Bounds on ground-state correlations in the attractive Hubbard model on the chain at n = 3/4

Spin-½ electrons move on an infinite one-dimensional lattice. The bonds are j–(j+1). Each site has two bonds.

  H = −Σ_bonds t T_ij + Σ_sites U d_i,

with T_ij = Σ_σ (c†_iσ c_jσ + h.c.), n_i = n_i↑ + n_i↓ and d_i = n_i↑ n_i↓. Here t = 1 and U = −4. There are n = 3/4 electrons per site, and e is the ground-state energy per site. What can be proved about ⟨d_0⟩ and ⟨T_01⟩ and about other local means, in any ground state averaged over the translations and point symmetries of H?

Bounds and proved ranges are rounded outwards (lower ends down, upper ends up), and a tiny safety margin can shift even round values. Percentages and ratios come from the printed numbers.

Averaging also over spin rotations changes none of the means bounded here. The state's expectation values (moments) have the given density, and obey four more kinds of constraint. Minimizing and maximizing a mean over all symmetric moments that do so is a semidefinite program, whose dual certifies the range.

Positivity: ⟨O†O⟩ ≥ 0 for every O on one bond, and for all linear combinations of the following. Operators are taken from windows: those of radius 0 to 7, counted in bonds, around the site 0 hold 1, 3, 5, 7, 9, 11, 13 and 15 sites. The largest supplies c_i; b_i. That of radius 6 supplies S_i; {n_i, n_i²}; c_i c_i; c†_i c_j; c_i c_j; ñ_i c_j; S_i c_j; c†_i c_j c_j; S_i S_j. Here a pair i, j is a bond; ñ_i = n_i − 1; b_iσ = (2n_i,−σ − 1)c_iσ; S is the spin. Adjoints and all spin components are included. These involve 670 moments and give e ≥ −2.0546.

Energy: a ground state lies below every trial state. Uncorrelated sites, filled at random so as to minimize just the on-site terms, have energy −1.5. A BCS state (on-site pair amplitudes up to 0.38) gives e ≤ −1.9354. Matrix-product states of bond dimension 16, 40 and 100 give e ≤ −2.0209, −2.0225 and −2.0226. So the moments' energy is held below −2.0226.

Stationarity: ⟨[H, O]⟩ = 0 for every number-conserving O. A search among O of low degree gave 16 independent equations with no new moments, raising the bound to −2.0537. An example follows. We write P_ij = c†_i↑ c†_i↓ c_j↓ c_j↑ + h.c., X_ij = Σ_σ (c†_iσ c_jσ + h.c.) n_i,−σ, Y_ij = Σ_σ (c†_iσ c_jσ + h.c.)(n_i,−σ − n_j,−σ)², S_ij = ½ c†_i σ c_j + h.c. (σ being the Pauli matrices) and R_kij = c†_k↑ c†_k↓ (c_i↓ c_j↑ + c_j↓ c_i↑) + h.c.
O = Σ_σ n_i,−σ c†_iσ c_jσ − h.c., with i = 2, j = 1, gives after merging equivalent terms
  4⟨d_1⟩ − ⟨n_1 n_2⟩ + 4⟨S_1·S_2⟩ + 2⟨P_12⟩ − 2⟨Y_12⟩ + ⟨X_02⟩ − 0.5⟨n_2 T_13⟩ + 2⟨S_2·S_13⟩ + ⟨R_213⟩ = 0.
From the best trial state's unrounded means these terms are about 1.13220, −0.22946, −0.23692, 0.81206, −1.51708, 0.06829, 0.00667, −0.23732 and 0.20159, with sum 0.00003. Without stationarity, the moments found at the lowest and highest ⟨d_0⟩ make it −0.58 and 0.70.

Stability: the state is a ground state of H − μN for some chemical potential μ, so ⟨O†[H − μN, O]⟩ ≥ 0. This is imposed for linear combinations of one-site operators from the window of radius 6. Since μ is unknown, they have to conserve N. For Hermitian O it is the sum rule ⟨[O, [H, O]]⟩ ≥ 0:
  O = d_0 gives 2⟨X_01⟩ ≥ 0;
  O = n_0 gives 2⟨T_01⟩ ≥ 0.

The table has the proved ranges as constraints are added, and then as some are weakened again.
constraints | ⟨d_0⟩ | ⟨T_01⟩ | seconds
single bonds and energy | 0.1306 to 0.3604 | 0.581 to 1.501 | <0.1
positivity and energy | 0.2409 to 0.3188 | 0.747 to 1.059 | 7
+ stationarity | 0.2570 to 0.2961 | 0.838 to 0.995 | 7
+ stability | 0.2570 to 0.2961 | 0.838 to 0.995 | 7
all four, with the mean-field ceiling −1.9354 | 0.2202 to 0.3143 | 0.678 to 1.055 | 7
no energy ceiling | 0.0000 to 0.3751 | −0.001 to 1.064 | 5
no energy ceiling and no stability | 0.0000 to 0.3751 | −1.081 to 1.064 | 6
For ⟨d_0⟩, stationarity narrows the range by 50%. With no ceiling it is 9.6 times as wide. For ⟨T_01⟩, stationarity narrows the range by 50%. With no ceiling it is 6.8 times as wide, and there stability cuts 50% of the range.

With all constraints, the proved ranges are these, beside uncertified values.
mean | bonds apart | proved range | best trial state | mean field
⟨d_0⟩ | 0 | 0.2570 to 0.2961 | 0.2830 | 0.2818
⟨T_01⟩ | 1 | 0.838 to 0.995 | 0.890 | 0.808
⟨T_02⟩ | 2 | 0.132 to 0.387 | 0.247 | 0.159
⟨T_03⟩ | 3 | −0.236 to 0.068 | −0.078 | −0.052
⟨T_04⟩ | 4 | −0.290 to 0.087 | −0.103 | −0.037
⟨S_0·S_1⟩ | 1 | −0.073 to −0.053 | −0.059 | −0.065
⟨S_0·S_2⟩ | 2 | −0.034 to 0.019 | −0.007 | −0.004
⟨S_0·S_3⟩ | 3 | −0.040 to 0.038 | −0.002 | −0.001
⟨S_0·S_4⟩ | 4 | −0.041 to 0.040 | −0.001 | −0.0001
⟨n_0 n_1⟩ | 1 | 0.106 to 0.389 | 0.229 | 0.486
⟨n_0 n_2⟩ | 2 | 0.244 to 0.886 | 0.556 | 0.562
⟨n_0 n_3⟩ | 3 | 0.102 to 1.012 | 0.587 | 0.563
⟨n_0 n_4⟩ | 4 | 0.069 to 1.048 | 0.507 | 0.562
⟨P_01⟩ | 1 | 0.304 to 0.495 | 0.406 | 0.364
⟨P_02⟩ | 2 | −0.121 to 0.447 | 0.177 | 0.285
⟨P_03⟩ | 3 | −0.366 to 0.445 | 0.117 | 0.283

The sign of the spin correlation is antiferromagnetic for ⟨S_0·S_1⟩, and left open for ⟨S_0·S_2⟩, ⟨S_0·S_3⟩ and ⟨S_0·S_4⟩. The ranges exclude the mean-field value of ⟨T_01⟩ and ⟨n_0 n_1⟩. The energy itself is known to 6.0% of the 0.5226 gained over the uncorrelated sites: −2.0537 ≤ e ≤ −2.0226.